The least nuclear charge that holds three bosons, one of charge −1 and two of charge −4

In the continuum, bosons of unit mass, one of charge −1 and two of charge −4, surround a fixed charge Z: H = Σ (pᵢ²/2 − Zqᵢ/rᵢ) + Σ qᵢqⱼ/rᵢⱼ, with qᵢ their charges' magnitudes. Bound Z*, the infimum of the Z at which the bottom E of its spectrum is an eigenvalue.

Bounds are rounded outwards (lower ones down, upper ones up). Gaps come from the printed bounds.

1. Lieb's argument. Let ψ be a normalizable ground state, and take the inner product of (H − E)ψ = 0 with rᵢψ, the weight being cut off far away if need be. The Hamiltonian without particle i is at least E, and the kinetic term is positive, as rp² + p²r > 0 by Hardy's inequality. So Σⱼ qᵢqⱼ⟨rᵢ/rᵢⱼ⟩ < Zqᵢ. Summed over any group, with rᵢ + rⱼ ≥ rᵢⱼ, this gives (Σq)² − Σq² < 2ZΣq. Taking in more and more of the particles:
Charge −4: Z > (8² − 2·16)/16 = 2
All particles: Z > (9² − (1 + 2·16))/18 = 8/3 ≥ 2.66

2. Adding the last particle. Multiply a lowest state of the others by e^(−ζr), whose normalized density has a potential nowhere above ζ. Symmetry needn't be imposed, as the lowest energy is always bosonic. The energy changes by at most ζ²/2 − (Z − 8)ζ for a charge −1 and ζ²/2 − 4(Z − 5)ζ for a charge −4. For Z > 8 each can be negative, so E lies below every threshold, and is an eigenvalue by the HVZ theorem.

Result: 2.66 ≤ Z* ≤ 8. Relative to the charge that makes it neutral, 9, the gaps are 66.7% (charge −4) and 59.3% (all particles).

At Z = 10, the best ζ in step 2 shows that removal costs I ≥ 2²/2 for a charge −1 and 20²/2 for a charge −4. The Hamiltonian without particle i is then at least E + Iᵢ, and step 1 sharpens to Σ Iᵢ⟨rᵢ⟩ < ZΣq − Σ qᵢqⱼ, over pairs. That gives 2⟨r⟩₁ + 400⟨r⟩₄ < 10·9 − 24 = 66, where the subscript is q. So the mean radii are below 33 and 0.165.

Second case. Bosons of unit mass, two of charge −1 and one of charge −4, surround a fixed charge Z: H = Σ (pᵢ²/2 − Zqᵢ/rᵢ) + Σ qᵢqⱼ/rᵢⱼ, with qᵢ their charges' magnitudes.

1. Lieb's argument.
All particles: Z > (6² − (2 + 16))/12 = 1.5

2. Adding the last particle. The energy changes by at most ζ²/2 − (Z − 5)ζ for a charge −1 and ζ²/2 − 4(Z − 2)ζ for a charge −4. For Z > 5 each can be negative, so E lies below every threshold, and is an eigenvalue by the HVZ theorem.

Result: 1.5 ≤ Z* ≤ 5. The gap is 58.3% of the charge that makes it neutral, 6.

At Z = 7, the best ζ in step 2 shows that removal costs I ≥ 2²/2 for a charge −1 and 20²/2 for a charge −4. That gives 4⟨r⟩₁ + 200⟨r⟩₄ < 7·6 − 9 = 33, where the subscript is q. So the mean radii are below 8.25 and 0.165.

Third case. Bosons of unit mass, two of charge −1 and two of charge −4, surround a fixed charge Z: H = Σ (pᵢ²/2 − Zqᵢ/rᵢ) + Σ qᵢqⱼ/rᵢⱼ, with qᵢ their charges' magnitudes.

1. Lieb's argument.
Charge −4: Z > (8² − 2·16)/16 = 2
All particles: Z > (10² − (2 + 2·16))/20 = 3.3

2. Adding the last particle. The energy changes by at most ζ²/2 − (Z − 9)ζ for a charge −1 and ζ²/2 − 4(Z − 6)ζ for a charge −4. For Z > 9 each can be negative, so E lies below every threshold, and is an eigenvalue by the HVZ theorem.

Result: 3.3 ≤ Z* ≤ 9. Relative to the charge that makes it neutral, 10, the gaps are 70.0% (charge −4) and 57.0% (all particles).

At Z = 11, the best ζ in step 2 shows that removal costs I ≥ 2²/2 for a charge −1 and 20²/2 for a charge −4. That gives 4⟨r⟩₁ + 400⟨r⟩₄ < 11·10 − 33 = 77, where the subscript is q. So the mean radii are below 19.3 and 0.193.